Casimir bounds for Fe₁₁ as a ring of 11 with third-neighbour bonds

All 11 sites are Fe³⁺ (s = 5/2). H = Σ J Sᵢ·Sⱼ over 22 bonds (model values, cm⁻¹):
J = 50 on 1–4, 1–9, 2–5, 2–10, 3–6, 3–11, 4–7, 5–8, 6–9, 7–10, 8–11
J = 20 on 1–2, 1–11, 2–3, 3–4, 4–5, 5–6, 6–7, 7–8, 8–9, 9–10, 10–11
Bound E₀, the lowest of its 3.6×10⁸ energies, by splitting H into solvable pieces.

Bounds are rounded outwards (lower ones down, upper ones up). Gaps, the slack and its shares come from the printed numbers.

If H is a sum of pieces, E₀ is at least the sum of their lowest eigenvalues. S(A) sums the spins on the sites A, so S(A)² = Σ s(s+1) + 2Σ Sᵢ·Sⱼ. Two such spins of sizes a and b, coupled to c (written a ⊗ b → c), have S(A)·S(B) = [c(c+1) − a(a+1) − b(b+1)]/2. Images are under the 22 symmetries generated by (2 11)(3 10)(4 9)(5 8)(6 7) and (1 2 3 4 5 6 7 8 9 10 11).

Minimizing each bond, E₀ ≥ −11×20×(5/2)×(5/2 + 1) − 11×50×(5/2)×(5/2 + 1) = −6737.5. That would need S₁·S(2,4,9,11) = −4×8.75 = −35, below its minimum −27.5.

A star is a site with some of its neighbours. A linear program shares the couplings among stars:
  10 S₁·S(2,4,9) ≥ −10×(5/2)×(15/2 + 1) = −212.5 [22 images]
  5 S₁·S(4,9) ≥ −5×(5/2)×(5 + 1) = −75 [11 images]
Pairs in several pieces get their full J: 2×10 = 20 on 1–2; 4×10 + 2×5 = 50 on 1–4 (and pairs equivalent by symmetry). So E₀ ≥ −22×212.5 − 11×75 = −5500. Bicliques such as S(1,3)·S(2,4,11) gain nothing.

S(A)², S(B)² and S(A)·S(B) commute, so mixed pieces are solvable too, bonded or not:
  −2.6 S(1,4)·S(2,3,6,10) + 1.55 S(1,4)² + 0.8 S(2,3,6,10)² is least at 0 ⊗ 0 → 0: −2.6×0 + 1.55×0 + 0.8×0 = 0 [11 images]
  12.5 S₁·S(2,4,9,11) + 1.8 S(2,4,9,11)² is least at 5/2 ⊗ 8 → 11/2: 12.5×(−22.5) + 1.8×72 = −151.65 [11 images]
  −2 S(1,4)·S(5,6,8) + 1.15 S(1,4)² + 0.65 S(5,6,8)² is least at 0 ⊗ 1/2 → 1/2: −2×0 + 1.15×0 + 0.65×0.75 = 0.4875 [22 images]
  2.8 S(1,3)·S(6,9) + 0.5 S(1,3)² + 2.95 S(6,9)² is least at 5 ⊗ 2 → 3: 2.8×(−12) + 0.5×30 + 2.95×6 = −0.9 [11 images]
Pairs in several pieces get their full J: 2×12.5 + 1.6 + 2×1.3 − 2×2 − 2×2.6 = 20 on 1–2; 3×3.6 + 2×1.3 + 1 − 2×2 − 4×2.6 = 0 on 1–3; 2×12.5 + 5.9 + 3.1 + 2×2.8 + 2×2.3 + 2×1.6 + 2×1.3 = 50 on 1–4; 2×3.6 + 3×1.6 − 6×2 = 0 on 1–5; 3.6 + 2×2.8 − 2×2 − 2×2.6 = 0 on 1–6 (and pairs equivalent by symmetry). Subtract the squares' s(s+1) terms, 317.9×8.75 = 2781.625. So E₀ ≥ −11×151.65 + 22×0.4875 − 11×0.9 − 2781.625 = −4448.95.

Any state's mean energy bounds E₀ from above. A collinear state with 2, 4, 6, 8, 10 down frustrates 1–9, 1–11, 2–10, 3–11 and gives −8×312.5 − 10×125 + 125 + 3×312.5 = −2687.5. In a coupled state Sᵢ acts as gᵢS(A) (projection theorem), with g = 1 at first. Joining A to B adds the energy K times the product S(A)·S(B), where K = Σ J gᵢgⱼ over the bonds between them:
  Align S(1,10) to 5: g = 1/2.
  Align S(2,4,6) to 15/2: g = 1/3.
  Align S(5,7,9) to 15/2: g = 1/3.
  S(5,7,9) with S₈, 15/2 ⊗ 5/2 → 5: product (30 − 63.75 − 8.75)/2 = −21.25, K = 50×(1/3) + 2×20×(1/3) = 30, energy −637.5; g scales by (63.75 − 21.25)/30 = 17/12 and −5/12.
  S(2,4,6) with S₃, 15/2 ⊗ 5/2 → 5: product (30 − 63.75 − 8.75)/2 = −21.25, K = 2×20×(1/3) + 50×(1/3) = 30, energy −637.5; g scales by (63.75 − 21.25)/30 = 17/12 and −5/12.
  S(2,3,4,6) with S(5,7,8,9), 5 ⊗ 5 → 4: product (20 − 30 − 30)/2 = −20, K = 3×50×(17/36)×(17/36) + 3×20×(17/36)×(17/36) = 10115/216, energy −50575/54; g scales by 1/2 and 1/2.
  S(2…9) with S₁₁, 4 ⊗ 5/2 → 13/2: product (48.75 − 20 − 8.75)/2 = 10, K = 2×50×(−5/24) = −125/6, energy −625/3; g scales by (20 + 10)/48.75 = 8/13 and 5/13.
  S(1,10) with S(2…9,11), 5 ⊗ 13/2 → 3/2: product (3.75 − 30 − 48.75)/2 = −37.5, K = 2×20×(17/117)×(1/2) + 4×50×(17/117)×(1/2) + 2×20×(5/13)×(1/2) = 980/39, energy −12250/13.
So E₀ ≤ −2×637.5 − 50575/54 − 625/3 − 12250/13 < −3362.2, with S = 3/2.

method | certified E₀ | relative gap to −4048.2
22 bonds | ≥ −6737.5 | 66%
+ 121 stars | ≥ −5500.0 | 36%
+ 33 bicliques | ≥ −5500.0 | 36%
55 pieces as above | ≥ −4449.0 | 9.9%
best mixed pieces found on pairs, ≤ 6 connected sites, stars or bicliques (<0.1 s) | ≥ −4443.5 | 9.8%
SDP, ⟨O†O⟩ ≥ 0 for O linear in the spins (5 moments, <0.1 s) | ≥ −4998.6 | 23%
SDP, O quadratic (95 moments, 0.1 s) | ≥ −4126.8 | 1.9%
collinear | ≤ −2687.5 | 34%
coupled | ≤ −3362.2 | 17%
matrix-product state (80 multiplets kept, S = 1/2, 3 s) | ≤ −4048.2 | 0

Uncertified ⟨Sᵢ·Sⱼ⟩, averaged over images, in the matrix-product state (coupled state in brackets): −6.07 (−5.60) on 1–2, −4.93 (−3.87) on 1–4. The last split's slack, −4048.2 + 4448.95 = 400.75, divides among its pieces by how far their means in that state (from unrounded correlations) exceed their minima:
piece | mean | minimum | share with images
−2 S(1,4)·S(5,6,8) + 1.15 S(1,4)² + 0.65 S(5,6,8)² | 6.9 | 0.4875 | 35%
−2.6 S(1,4)·S(2,3,6,10) + 1.55 S(1,4)² + 0.8 S(2,3,6,10)² | 10.4 | 0 | 29%
12.5 S₁·S(2,4,9,11) + 1.8 S(2,4,9,11)² | −144.2 | −151.65 | 20%
2.8 S(1,3)·S(6,9) + 0.5 S(1,3)² + 2.95 S(6,9)² | 4.9 | −0.9 | 16%